Testing eight moments of four fermion modes

The c are fermion operators, and n = c†c. Does any state have these means?
  (a) ⟨n₁⟩ = 0.72, ⟨n₃⟩ = 0.24, ⟨n₄⟩ = 0.52, ⟨n₁n₂⟩ = 0.42, ⟨n₁n₄⟩ = 0.42, ⟨n₁c†₂c₄⟩ = 0.28, ⟨n₃c†₁c₂⟩ = −0.18, ⟨n₃c†₁c₄⟩ = 0.08
  (b) ⟨n₁⟩ = 0.1, ⟨n₃⟩ = 0.6, ⟨n₄⟩ = 0.6, ⟨n₁n₂⟩ = 0, ⟨n₁n₄⟩ = 0, ⟨n₁c†₂c₄⟩ = 0.1, ⟨n₃c†₁c₂⟩ = 0.1, ⟨n₃c†₁c₄⟩ = 0.1
  (c) ⟨n₁⟩ = 0.56, ⟨n₃⟩ = 0.56, ⟨n₄⟩ = 0.44, ⟨n₁n₂⟩ = 0.36, ⟨n₁n₄⟩ = 0.24, ⟨n₁c†₂c₄⟩ = −0.12, ⟨n₃c†₁c₂⟩ = −0.08, ⟨n₃c†₁c₄⟩ = 0.24
  (d) ⟨n₁⟩ = 0.5, ⟨n₃⟩ = 0.9, ⟨n₄⟩ = 0.4, ⟨n₁n₂⟩ = 0.1, ⟨n₁n₄⟩ = 0.1, ⟨n₁c†₂c₄⟩ = 0, ⟨n₃c†₁c₂⟩ = 0.2, ⟨n₃c†₁c₄⟩ = 0.4

(a) For A = x₁·c†₁c₄ + x₂·c†₂c₁ + x₃·n₃ + x₄·c†₄c₁ with real x, every state has ⟨A†A⟩ = xᵀMx ≥ 0 (the G condition). Here Mᵢⱼ is the real part of ⟨Oᵢ†Oⱼ⟩, for the operators O in A. The given means are real, so the adjoint of each operator has the same mean:
  M₁₁ = ⟨n₄⟩ − ⟨n₁n₄⟩; M₁₂ = 0; M₁₃ = ⟨n₃c†₁c₄⟩; M₁₄ = 0
  M₂₂ = ⟨n₁⟩ − ⟨n₁n₂⟩; M₂₃ = ⟨n₃c†₁c₂⟩; M₂₄ = −⟨n₁c†₂c₄⟩
  M₃₃ = ⟨n₃⟩; M₃₄ = ⟨n₃c†₁c₄⟩
  M₄₄ = ⟨n₁⟩ − ⟨n₁n₄⟩
With the given numbers, M = [[0.1, 0, 0.08, 0], [0, 0.3, −0.18, −0.28], [0.08, −0.18, 0.24, 0.08], [0, −0.28, 0.08, 0.3]]. No principal 2 × 2 minor is negative. Completing squares,
  50xᵀMx = (1/5)(5x₁ + 4x₃)² + (1/15)(15x₂ − 9x₃ − 14x₄)² + (1/85)(17x₃ − 22x₄)² − (959/255)x₄².

The squared forms are independent, so a negative coefficient makes xᵀMx negative for some x, and no state has these means. For example, A = −2n₃ + c†₁c₄ − 3c†₂c₁ − 2c†₄c₁ demands 13⟨n₁⟩ + 4⟨n₃⟩ + ⟨n₄⟩ − 9⟨n₁n₂⟩ − 5⟨n₁n₄⟩ − 12⟨n₁c†₂c₄⟩ + 12⟨n₃c†₁c₂⟩ + 4⟨n₃c†₁c₄⟩ ≥ 0, but 13·0.72 + 4·0.24 + 0.52 − 9·0.42 − 5·0.42 − 12·0.28 + 12·(−0.18) + 4·0.08 = −0.24.

(b) With the given numbers, M = [[0.6, 0, 0.1, 0], [0, 0.1, 0.1, −0.1], [0.1, 0.1, 0.6, 0.1], [0, −0.1, 0.1, 0.1]]. Completing squares,
  10xᵀMx = (1/6)(6x₁ + x₃)² + (x₂ + x₃ − x₄)² + (1/174)(29x₃ + 12x₄)² − (24/29)x₄².

No state has these means: A = −n₃ + 2c†₂c₁ + 2c†₄c₁ demands 8⟨n₁⟩ + ⟨n₃⟩ − 4⟨n₁n₂⟩ − 4⟨n₁n₄⟩ − 8⟨n₁c†₂c₄⟩ − 4⟨n₃c†₁c₂⟩ − 4⟨n₃c†₁c₄⟩ ≥ 0, but 8·0.1 + 0.6 − 8·0.1 − 4·0.1 − 4·0.1 = −0.2.

(c) With the given numbers, M = [[0.2, 0, 0.24, 0], [0, 0.2, −0.08, 0.12], [0.24, −0.08, 0.56, 0.24], [0, 0.12, 0.24, 0.32]]. Completing squares,
  25xᵀMx = (1/5)(5x₁ + 6x₃)² + (1/5)(5x₂ − 2x₃ + 3x₄)² + (6/25)(5x₃ + 6x₄)² − (61/25)x₄².

No state has these means: A = −n₃ + c†₁c₄ − c†₂c₁ + c†₄c₁ demands 2⟨n₁⟩ + ⟨n₃⟩ + ⟨n₄⟩ − ⟨n₁n₂⟩ − 2⟨n₁n₄⟩ + 2⟨n₁c†₂c₄⟩ + 2⟨n₃c†₁c₂⟩ − 4⟨n₃c†₁c₄⟩ ≥ 0, but 2·0.56 + 0.56 + 0.44 − 0.36 − 2·0.24 + 2·(−0.12) + 2·(−0.08) − 4·0.24 = −0.08.

(d) With the given numbers, M = [[0.3, 0, 0.4, 0], [0, 0.4, 0.2, 0], [0.4, 0.2, 0.9, 0.4], [0, 0, 0.4, 0.4]]. Completing squares,
  10xᵀMx = 4(x₃ + x₄)² + (2x₂ + x₃)² + 4(x₁ + x₃)² − x₁².

No state has these means: A = −2n₃ + 2c†₁c₄ + c†₂c₁ + 2c†₄c₁ demands 5⟨n₁⟩ + 4⟨n₃⟩ + 4⟨n₄⟩ − ⟨n₁n₂⟩ − 8⟨n₁n₄⟩ − 4⟨n₁c†₂c₄⟩ − 4⟨n₃c†₁c₂⟩ − 16⟨n₃c†₁c₄⟩ ≥ 0, but 5·0.5 + 4·0.9 + 4·0.4 − 0.1 − 8·0.1 − 4·0.2 − 16·0.4 = −0.4.